Temple and Schur bounds for Ni₆ as a ring of 6 with second-neighbour bonds

All 6 sites are Ni²⁺ (s = 1). H = Σ J Sᵢ·Sⱼ over 12 bonds (model values, cm⁻¹):
J = 11 on 2–6, 3–5
J = 10 on 1–3, 1–5, 2–4, 4–6
J = −5 on 5–6
J = −4 on 1–2, 1–6, 2–3, 3–4, 4–5
Bound E(S), the lowest energy of total spin S, and find the ground state's spin.

Bounds are rounded outwards (lower ones down, upper ones up), and the squared elements w and the terms of Schur's sum are rounded up. Errors and differences come from the printed numbers.

With S(…) summing spins, H is H₀ = 11 S₃·S₅ + 10 S₁·S(3,5) + 11 S₂·S₆ + 10 S(2,6)·S₄ − 4 S(1,3,5)·S(2,4,6) plus V = 4 S₁·S₄ + 4 S₂·S₅ + 4 S₃·S₆ − S₅·S₆. If S(3,5), S(1,3,5), S(2,6) and S(2,4,6) have spins a, b, c and d, H₀ has Kambe's levels ε = 0.5 a(a+1) + 7 b(b+1) + 0.5 c(c+1) + 7 d(d+1) − 2 S(S+1) − 64. Piece by piece,
  4 S₁·S₄ ≥ −4×1×(1 + 1) = −8
  4 S₂·S₅ ≥ −4×1×(1 + 1) = −8
  4 S₃·S₆ ≥ −4×1×(1 + 1) = −8
  −S₅·S₆ ≥ −1×1 = −1
So V ≥ −8 − 8 − 8 − 1 = −25.

By Weyl, a sector's nth level is at least its nth ε − 25; ρ is this bound for n = 2. Its first Kambe state has ⟨H⟩ = η ≥ E, where each bond of V adds J × projection factors × the dot product of the groups it joins. V's squared elements w to other states follow from 6j symbols, and only nonzero ones are listed. Temple gives E ≥ η − Σw/(ρ − η) if η < ρ. The Schur complement gives E ≥ L if L < ρ and Σ w/(ε − 25 − L) ≤ η − L.

S = 0, 15 multiplets: (a, b, c, d) = (1, 0, 1, 0) at ε = −62, (0, 1, 0, 1) at −36, (0, 1, 1, 1) at −35, (1, 1, 0, 1) at −35, …
  η = −62 + 0 + 0 + 0 + 0 = −62, and ρ = −61.
  To (0, 1, 0, 1) at −36: w = (4 + 4 + 1)²×4/27 = 12
  To (0, 1, 1, 1) at −35: w = (4 − 4 − 1)²×1/9 < 0.1112
  To (1, 1, 0, 1) at −35: w = (4 − 4 + 1)²×1/9 < 0.1112
  To (1, 1, 1, 1) at −34: w = (4×4 + 4 + 4 − 1)²×1/12 < 44.09
  To (0, 1, 2, 1) at −33: w = (4 + 4 + 1)²×5/27 = 15
  To (2, 1, 0, 1) at −33: w = (4 + 4 + 1)²×5/27 = 15
  To (1, 1, 2, 1) at −32: w = (4 − 4 + 1)²×5/36 < 0.1389
  To (2, 1, 1, 1) at −32: w = (4 − 4 − 1)²×5/36 < 0.1389
  To (2, 1, 2, 1) at −30: w = (4 + 4 + 1)²×25/108 = 18.75
  Temple: E ≥ −62 − 105.3402/1 ≥ −167.35, worse than Weyl's −87.
  Schur: L = −70.65 works, as 12/9.65 + 0.1112/10.65 + 0.1112/10.65 + 44.09/11.65 + 15/12.65 + 15/12.65 + 0.1389/13.65 + 0.1389/13.65 + 18.75/15.65 ≤ 1.244 + 0.011 + 0.011 + 3.785 + 1.186 + 1.186 + 0.011 + 0.011 + 1.199 = 8.644 ≤ 8.65.

S = 1, 36 multiplets: (a, b, c, d) = (1, 0, 0, 1) at ε = −53, (0, 1, 1, 0) at −53, (1, 0, 1, 1) at −52, (1, 1, 1, 0) at −52, …
  η = −53 + 0 + 0 + 0 + 0 = −53. The lowest ε is degenerate, so Weyl's E ≥ −78 stands.

S = 2, 40 multiplets: (a, b, c, d) = (0, 1, 0, 1) at ε = −48, (0, 1, 1, 1) at −47, (1, 1, 0, 1) at −47, (1, 1, 1, 1) at −46, …
  η = −48 + 4 + 0 + 0 + 0 = −44, and ρ = −72.
  To (1, 1, 1, 1) at −46: w = (4 + 4 + 1)²×1/9 = 9
  To (1, 0, 1, 2) at −32: w = (4 + 4 + 1)²×4/27 = 12
  To (1, 2, 1, 0) at −32: w = (4 + 4 + 1)²×4/27 = 12
  To (1, 1, 1, 2) at −18: w = (4 + 4 + 1)²×1/3 = 27
  To (1, 2, 1, 1) at −18: w = (4 + 4 + 1)²×1/3 = 27
  To (1, 2, 1, 2) at 10: w = (4 + 4 + 1)²×7/27 = 21
  Temple fails, as η ≥ ρ.
  Schur: L = −72.01 works, as 9/1.01 + 12/15.01 + 12/15.01 + 27/29.01 + 27/29.01 + 21/57.01 ≤ 8.911 + 0.8 + 0.8 + 0.931 + 0.931 + 0.369 = 12.742 ≤ 28.01. Only L < ρ stops L from rising, although V doesn't couple the first state to the second.

S = 3, 29 multiplets: (a, b, c, d) = (0, 1, 1, 2) at ε = −31, (1, 2, 0, 1) at −31, (1, 1, 1, 2) at −30, (1, 2, 1, 1) at −30, …
  η = −31 + 4×(1/2)×2 + 0 + 0 + 0 = −27. The lowest ε is degenerate, so Weyl's E ≥ −56 stands.

Diagonalization certifies −66.1844 ≤ E(0) ≤ −66.1843. Errors from that upper end, relative to η − E ≈ −62 + 66.1843 = 4.1843, with Schur and Ritz keeping the lowest Kambe states exactly:
  Weyl: ≥ −87 (497%)
  Temple: ≥ −167.35 (2418%)
  1 state: ≥ −70.65 (107%), ≤ −62 (100%)
  2 states: ≥ −71.11 (118%), ≤ −62.64 (85%)
  4 states: ≥ −71.11 (118%), ≤ −62.65 (84%)
  5 states: ≥ −68.15 (47%), ≤ −64.81 (33%)
  9 states: ≥ −67.09 (22%), ≤ −65.23 (23%)
  14 states: ≥ −66.1844 (<0.01%), ≤ −66.1836 (0.017%)
Schur's bound holds at every size, but need not rise with it.

For other spins Weyl gives E(4) ≥ −43 from (1, 2, 1, 2), E(5) ≥ −19 from (1, 2, 2, 3), E(6) ≥ 1 from (2, 3, 2, 3). That leaves S = 0, 1 and 2 open. With every sector diagonalized, E(0) ≤ −66.1843 and any other spin has E ≥ −59.716, so 0 is lowest, by at least 6.4683 cm⁻¹.